14 spins with all-to-all anisotropic exchange: bounds from sums of squares

14 spins ½ in a fully symmetric state have ferromagnetic couplings along x and ferromagnetic ones along y, in a field (0, 0, 80). On the 15 states of S = 7, with [S_x, S_y] = iS_z,
H = −S_x² − 2 S_y² − 80 S_z.
Bound the lowest eigenvalue E.

Bounds are rounded outwards (lower ones down, upper ones up). Gaps and percentages come from the printed numbers, unless stated otherwise.

A coherent state along the unit vector n has ⟨S_x²⟩ = 45.5 n_x² + 3.5, so ⟨H⟩ = −45.5 n_x² − 91 n_y² − 560 n_z − 10.5. At n = (0, 0, 1), E ≤ −570.500. At the unrounded minimum the curvatures of ⟨H⟩/S are 54.00 and 67.00, so harmonic fluctuations would lower its −570.5000 by (√67.00 − √54.00)²/4, to −570.6751 (uncertified). With m the projection on the unrounded best n, the states m = 6 and 5 lie 60.5 and 124 above m = 7, and |⟨7|H|5⟩| ≈ 4.77. Mixing m ≥ 5 gives E ≤ −570.6831 and m ≥ 3 gives E ≤ −570.6837.

Berezin–Lieb. H is an integral over coherent-state projectors, which resolve the identity, of a function found by S_x → 8 n_x and S_x² → 8·8.5 n_x² − 4. So E is at least that function's minimum on the sphere. The function is −68 n_x² − 136 n_y² − 640 n_z + 12. Adding 319.6 (n² − 1) and completing squares, E ≥ 12 − 319.6 − 320²/319.6 ≥ −628.001.

Real squares. Adding 5.35 times the Casimir S_x² + S_y² + S_z² = 56 gives H + 299.6 = 4.35 S_x² + 3.35 S_y² + 5.35 S_z² − 80 S_z. Completing each square, E ≥ −299.6 − 40²/5.35 ≥ −598.666. Equality would need the sharp values S_x = 0, S_y = 0 and S_z ≈ 7.48, against ΔS_x ΔS_y ≥ |⟨S_z⟩|/2 ≈ 3.74.

Complex squares are positive too, and bring in the commutators:
A = 4.437 S_x + 3.905 iS_y, A†A = 19.686969 S_x² + 15.249025 S_y² − 17.326485 S_z,
B = 5.437 S_z − 38.0475, B†B = 29.560969 S_z² − 413.728515 S_z + 1447.61225625.
With 5.437 times the Casimir,
H + 304.472 = 4.437 S_x² + 3.437 S_y² + 5.437 S_z² − 80 S_z = A†A/4.437 + B†B/5.437 + r S_y² − 38.0475²/5.437,
where r = 3.437 − 3.905²/4.437 ≈ 0.00021 > 0. So E ≥ −304.472 − 38.0475²/5.437 ≥ −570.725.

Diagonalization gives E ≤ −570.683760, which is about 0.184 below the best coherent state's −570.5000. Gaps are shares of that 0.184. The ground state's unrounded moments give ⟨A†A/4.437⟩ ≈ 0.0071, ⟨B†B/5.437⟩ ≈ 0.032 and ⟨r S_y²⟩ ≈ 0.00083. The harmonic estimate is too high by 4.7%. The best sums of squares of polynomials of degree d in the spin give these bounds, beside the (uncertified) moments of their dual solutions. Each row has its own certificate, which isn't printed, so d = 1 can beat the rounded squares above.
d | operators | E ≥ | gap | ⟨S_x²⟩ | ⟨S_y²⟩ | ⟨S_z²⟩ | ⟨S_z⟩ | time
1 | 4 | −570.723164 | 21% | 3.08 | 3.97 | 48.95 | 7.00 | 20 ms
2 | 9 | −570.683761 | 0.00054% | 3.15 | 3.89 | 48.96 | 7.00 | 50 ms
exact | – | −570.683761 | – | 3.15 | 3.89 | 48.96 | 7.00 | –

For other spins, with the linear terms multiplied by S/7, the energy, that scale and each method's gap are below. The row S = 7 uses the figures above, and the others unrounded ones.
S | E ≤ | scale | Berezin–Lieb | real squares | d = 1 | d = 2
7/2 | −145.330 | 0.0808 | 34553% | 16602% | 47% | ≤0.01%
7 | −570.683 | 0.184 | 31151% | 15208% | 21% | 0.00054%
14 | −2261.391 | 0.391 | 29661% | 14619% | 10% | ≤0.01%
28 | −9002.807 | 0.808 | 28929% | 14334% | 5.0% | ≤0.01%